Width of the first band of the optical superlattice 3 cos 2x − 4 cos 4x − 3 cos 10x

An atom on the infinite line has H = −d²/dx² + V with V = 3 cos 2x − 4 cos 4x − 3 cos 10x, of period π, in recoil units. Bound the width of band 1, counting the lowest as 1.

Bounds are rounded outwards (lower ones down, upper ones up). Percentages, and bounds on the width for this V, come from the printed numbers.

V is even, so by Floquet theory gap n lies between the levels aₙ and bₙ that grow out of cos nx and sin nx. Band 1 runs from a₀ to min(a₁, b₁), and bounding all three as below shows that these are a₀ and b₁. Subdividing the period proves V ≥ v = −7.21, against −10 from the amplitudes alone.

a₀ is the lowest level among 1, cos 2x, cos 4x, …, where
V × 1 = 3 cos 2x − 4 cos 4x − 3 cos 10x
V cos 2x = 1.5 − 2 cos 2x + 1.5 cos 4x − 2 cos 6x − 1.5 cos 8x − 1.5 cos 12x
V cos 4x = −2 + 1.5 cos 2x − 2 cos 8x − 1.5 cos 14x
V cos 6x = −2 cos 2x + 1.5 cos 8x − 2 cos 10x − 1.5 cos 16x
V cos 8x = −1.5 cos 2x − 2 cos 4x + 1.5 cos 6x + 1.5 cos 10x − 2 cos 12x − 1.5 cos 18x
Twice the mean of f(H − E)g, for f and g up to cos 8x, is the matrix

  [−2E, 3, −4, 0, 0]
  [3, 2 − E, 1.5, −2, −1.5]
  [−4, 1.5, 16 − E, 0, −2]
  [0, −2, 0, 36 − E, 1.5]
  [0, −1.5, −2, 1.5, 64 − E]

At E = −1.945 its pivots in Gaussian elimination (exact in sign) are 3.89, 1.63, 0.947, 2.12 and −26.6. As one is negative, min–max gives a₀ < −1.945. On the omitted waves H − E ≥ q² + v − E, where q ≥ 10 is the wave number. So the Schur complement is at least the matrix minus Σ uuᵀ/(q² + v − E), with u each wave's column of couplings. For the lower bound take E = −1.982:

omitted | u | denominator
cos 10x | (−3, 0, 0, −2, 1.5) | 100 − 7.21 + 1.982 = 94.772
cos 12x | (0, −1.5, 0, 0, −2) | 144 − 7.21 + 1.982 = 138.772
cos 14x | (0, 0, −1.5, 0, 0) | 196 − 7.21 + 1.982 = 190.772
cos 16x | (0, 0, 0, −1.5, 0) | 256 − 7.21 + 1.982 = 250.772
cos 18x | (0, 0, 0, 0, −1.5) | 324 − 7.21 + 1.982 = 318.772

The entries that change are
(1, 1): 3.964 − 9/94.772 ≈ 3.869035
(1, 4): 0 − 6/94.772 ≈ −0.063310
(1, 5): 0 + 4.5/94.772 ≈ 0.047482
(2, 2): 3.982 − 2.25/138.772 ≈ 3.965786
(2, 5): −1.5 − 3/138.772 ≈ −1.521618
(3, 3): 17.982 − 2.25/190.772 ≈ 17.970206
(4, 4): 37.982 − 4/94.772 − 2.25/250.772 ≈ 37.930821
(4, 5): 1.5 + 3/94.772 ≈ 1.531655
(5, 5): 65.982 − 2.25/94.772 − 4/138.772 − 2.25/318.772 ≈ 65.922376

The pivots become 3.87, 1.64, 0.921, 3.82 and 2.65. As none is negative, a₀ ≥ −1.982.

b₁ is the lowest level among sin x, sin 3x, sin 5x, …, where
V sin x = −1.5 sin x + 3.5 sin 3x − 2 sin 5x + 1.5 sin 9x − 1.5 sin 11x
V sin 3x = 3.5 sin x + 1.5 sin 5x − 0.5 sin 7x − 1.5 sin 13x
V sin 5x = −2 sin x + 1.5 sin 3x + 1.5 sin 5x + 1.5 sin 7x − 2 sin 9x − 1.5 sin 15x
V sin 7x = −0.5 sin 3x + 1.5 sin 5x + 1.5 sin 9x − 2 sin 11x − 1.5 sin 17x
V sin 9x = 1.5 sin x − 2 sin 5x + 1.5 sin 7x + 1.5 sin 11x − 2 sin 13x − 1.5 sin 19x
Up to sin 9x the matrix is

  [−0.5 − E, 3.5, −2, 0, 1.5]
  [3.5, 9 − E, 1.5, −0.5, 0]
  [−2, 1.5, 26.5 − E, 1.5, −2]
  [0, −0.5, 1.5, 49 − E, 1.5]
  [1.5, 0, −2, 1.5, 81 − E]

At E = −1.868 its pivots are 1.37, 1.91, 2.56, 46.7 and −3.12. As one is negative, b₁ < −1.868. For the lower bound take E = −1.888:

omitted | u | denominator
sin 11x | (−1.5, 0, 0, −2, 1.5) | 121 − 7.21 + 1.888 = 115.678
sin 13x | (0, −1.5, 0, 0, −2) | 169 − 7.21 + 1.888 = 163.678
sin 15x | (0, 0, −1.5, 0, 0) | 225 − 7.21 + 1.888 = 219.678
sin 17x | (0, 0, 0, −1.5, 0) | 289 − 7.21 + 1.888 = 283.678
sin 19x | (0, 0, 0, 0, −1.5) | 361 − 7.21 + 1.888 = 355.678

The entries that change are
(1, 1): 1.388 − 2.25/115.678 ≈ 1.36854946
(1, 4): 0 − 3/115.678 ≈ −0.02593406
(1, 5): 1.5 + 2.25/115.678 ≈ 1.51945054
(2, 2): 10.888 − 2.25/163.678 ≈ 10.87425350
(2, 5): 0 − 3/163.678 ≈ −0.01832867
(3, 3): 28.388 − 2.25/219.678 ≈ 28.37775774
(4, 4): 50.888 − 4/115.678 − 2.25/283.678 ≈ 50.84548973
(4, 5): 1.5 + 3/115.678 ≈ 1.52593406
(5, 5): 82.888 − 2.25/115.678 − 4/163.678 − 2.25/355.678 ≈ 82.83778528

The pivots become 1.37, 1.92, 2.70, 47.5 and 0.0134. As none is negative, b₁ ≥ −1.888.

So 0.057 ≤ b₁ − a₀ ≤ 0.114. With other numbers of waves in each sector:

waves | a₀ | b₁ | uncertainty/width | time
1 | [−4.5, 0.1] | [−3.2, −0.4] | 7974% | 2 ms
2 | [−2.4, −1.3] | [−1.99, −1.65] | 1552% | 3 ms
3 | [−1.992, −1.914] | [−1.890, −1.848] | 129% | 3 ms
4 | [−1.982, −1.943] | [−1.890, −1.850] | 85% | 2 ms
5 | [−1.982, −1.945] | [−1.888, −1.868] | 61% | 2 ms
6 | [−1.9801, −1.9746] | [−1.8871, −1.8853] | 7.9% | 2 ms
7 | [−1.97986, −1.97935] | [−1.88704, −1.88692] | 0.68% | 2 ms
8 | [−1.979838, −1.979823] | [−1.8870302, −1.8870273] | 0.019% | 2 ms
9 | [−1.9798367, −1.9798347] | [−1.8870302, −1.8870280] | 0.0045% | 2 ms
10 | [−1.9798367, −1.9798349] | [−1.88703010, −1.88702934] | 0.0028% | 2 ms
11 | [−1.97983665, −1.97983647] | [−1.88703009, −1.88703003] | 0.00026% | 4 ms

The width therefore lies in [0.09280638, 0.09280662], about 9.3% of the free value 1 − 0. Against b₁ ≈ −1.887030, the upper bound from five waves, −1.868678, is 0.018352 too high and the lower one, −1.887997, is 0.000967 too low. Using the smallest denominator throughout would leave it 0.001678 too low. Aronszajn's projection of V − v on the same waves leaves it 0.000573 too low.

A band's Wannier function is centred on x = 0 if its two edges have the same parity, and on π/2 otherwise (Kohn, Zak). Certified with up to 24 waves, and rounded outwards:

band | bottom | top | centre
1 | a₀ ≥ −1.980 | b₁ ≤ −1.887 | π/2
2 | a₁ ≥ 2.238 | a₂ ≤ 3.202 | 0
3 | b₂ ≥ 5.504 | a₃ ≤ 8.516 | π/2

Changing one amplitude:

amplitude of cos 10x | width of band 1
3 | [0.0877, 0.0878]
0 | [0.0908, 0.0909]
−1.5 | [0.0920, 0.0921]
−3 | [0.0928, 0.0929]
−6 | [0.0934, 0.0935]
−9 | [0.0928, 0.0929]